Heat-bath dynamics of a lattice gas with excluded distances

Each site of an infinite chain is empty (0) or holds a particle (1). There may be no pair of particles at distance 3. A configuration's weight has a factor 3 for each pair of particles at distance 2. At rate 1 each site is redrawn given all the others. Bound the generator's gap Δ in equilibrium.

All bounds are rounded outwards (lower ones down, upper ones up). The factor after “at least” comes from the printed bounds, and is rounded down.

Minus the generator is H = Σhᵢ, with projectors hᵢ = 1 − (conditional average over site i). In each context, with a dot for that site, the odds of 0:1 are
1:1 in 000·000 000·100 001·000 001·100
1:3 in 000·010 000·110 010·000 011·000
1:9 in 010·010
Elsewhere its value is forced.
The moves connect all fillings of 4 or more sites, so only constants are invariant.

Path coupling gives Δ ≥ κ if a one-site difference between two copies always heals faster, by κ, than it spreads. It spreads to a neighbour at the difference of that neighbour's two flip rates. The worst contexts, one for each net rate:
context | healing rate | spreading rates at offsets −3,−2,−1,1,2,3 | net
000000·000100 | 1 | 1/2, 1/4, 0, 0, 3/20, 1/2 | −2/5
000000·000000 | 1 | 1/2, 1/4, 0, 0, 1/4, 1/2 | −1/2
000001·100010 | 1 | 3/4, 0, 0, 0, 0, 9/10 | −13/20
000001·000010 | 1 | 3/4, 1/4, 0, 0, 0, 3/4 | −3/4
010001·100010 | 1 | 9/10, 0, 0, 0, 0, 9/10 | −4/5
So it fails.

H² is H plus anticommutators, and only nearby ones can be negative. They obey {hᵢ,hⱼ} ≥ −c(hᵢ + hⱼ), with c the largest canonical correlation below 1 between the two sites, given the rest. The leading cases at each distance, one for each nonzero value:
context | joint weights | c²
000·0·000 | [[1,1], [1,3]] | 2²/(2·4·2·4) = 1/16
000·0·010 | [[1,3], [1,9]] | 6²/(4·10·2·12) = 3/80
010·0·010 | [[1,3], [3,27]] | 18²/(4·30·4·30) = 9/400
000·00·000 | [[1,1], [1,0]] | 1²/(2·1·2·1) = 1/4
000·00·010 | [[1,3], [1,0]] | 3²/(4·1·2·3) = 3/8
000·10·010 | [[1,9], [1,0]] | 9²/(10·1·2·9) = 9/20
000·11·000 | [[1,3], [3,0]] | 9²/(4·3·4·3) = 9/16
So c ≤ 0, 1/4 and 3/4 at distances 1, 2 and 3: H² ≥ (1 − 2Σc)H has coefficient −1 and fails.

The transfer matrix on 000, 001, 010, 011, 100, 101, 110, 111 is [[1,1,0,0,0,0,0,0], [0,0,1,1,0,0,0,0], [0,0,0,0,1,3,0,0], [0,0,0,0,0,0,1,3], [1,0,0,0,0,0,0,0], [0,0,1,0,0,0,0,0], [0,0,0,0,1,0,0,0], [0,0,0,0,0,0,1,0]]. From x⁸ − x⁷ − 3x⁶ + 3x⁵ − x⁴ − x³ − 3x² + 3x + 9 = 0 its top eigenvalue is 1.925, with left vector (1, 0.5196, 1.420, 0.2700, 0.9246, 2.214, 0.3589, 0.4208) and right (1, 0.9246, 1.420, 0.3589, 0.5196, 0.7381, 0.2700, 0.1403). Unrounded, these give P(0000) = 0.088583, P(0001) = 0.081902, P(0010) = 0.065380, P(0011) = 0.016521, P(0100) = 0.065380, P(0101) = 0.278612, P(0110) = 0.006457, P(0111) = 0.010065, P(1000) = 0.081902, P(1010) = 0.278612, P(1100) = 0.016521, P(1110) = 0.010065.

Upper bounds. A test function Σₓe^(ikx)uₓ gives Δ ≤ f/S, its Dirichlet form over its variance, per site. Below, [w] is 1 where the string w occurs and 0 elsewhere. For u = [0] at k = π, f sums probability × rate × |change|² over one direction of each move that contributes: (1→0)11 0.01006 × 1/4 × 1; 0(1→0)10 0.006457 × 1/2 × 1; 00(1→0)00 0.01243 × 1/2 × 1; 00(1→0)01 0.05295 × 1/4 × 1; 10(1→0)00 0.05295 × 1/4 × 1; 10(1→0)01 0.2257 × 1/10 × 1; 1(1→0)1 0.01006 × 1/2 × 1; 01(1→0)0 0.006457 × 1/2 × 1; 11(1→0) 0.01006 × 1/4 × 1. S is the Fourier sum of the covariances at all distances, and both come from unrounded values. The best few distinct bounds from each length of string, with k the best multiple of π/2 or π/3 for each u:
u | mean | covariance at distance 0, 1, … | k | S | f | Δ ≤
[0] | 0.613 | 0.237, −0.123, 0.139 | π | 4.605 | 0.07178 | 0.0156
[00] | 0.252 | 0.189, 0.107, 0.0249 | 0 | 0.5170 | 0.2325 | 0.450
[01] | 0.361 | 0.231, −0.130, 0.149 | π | 4.61 | 0.0833 | 0.0181
[010] | 0.344 | 0.226, −0.118, 0.160 | π | 4.521 | 0.08184 | 0.0182
[101] | 0.279 | 0.201, −0.0776, 0.148 | π | 3.4699 | 0.12177 | 0.0351
[0101] | 0.279 | 0.201, −0.0776, 0.148, −0.0776 | π | 3.4699 | 0.12177 | 0.0351
Optimizing u on 4, 5, 6, 7, 9 sites (4, 6, 9, 18, 50 parameters, 0.08 s) gives Δ ≤ 0.0145, 0.0134, 0.0133, 0.0115, 0.0113 at k = π.

Lower bounds. Let εₘ be the least nonzero level of m consecutive terms with the worst fixed boundary. Terms more than 3 apart commute, so their products are ≥ 0, and ‖h‖ ≤ 1. Squaring the block and adding its translates, as Knabe did, then gives Δ ≥ (mεₘ − 3²)/(m − 3), which no length below makes positive. A semidefinite program also looks for a γ for which H² − γH splits into positive m-term pieces and positive distant products, so Δ ≥ γ.
m | largest matrix | εₘ ≥ | that boundary | unknowns in the program | γ | seconds
4 | 12 | 1/4 | 010…010 | 109 | fails (≈ −0.46) | 0.07
5 | 18 | 0.2479 | 000…000 | 341 | fails (≈ −0.45) | 0.1
6 | 27 | 0.1715 | 000…000 | 974 | fails (≈ −0.45) | 0.4
7 | 45 | 0.1375 | 000…000 | – | not run | 0.04
8 | 75 | 0.1044 | 000…000 | – | not run | 0.06
9 | 125 | 0.0939 | 000…000 | – | not run | 0.1

So Δ ≤ 0.0113, and none of these lower bounds is positive. The level ε₉ exceeds Δ by a factor of at least 8.3.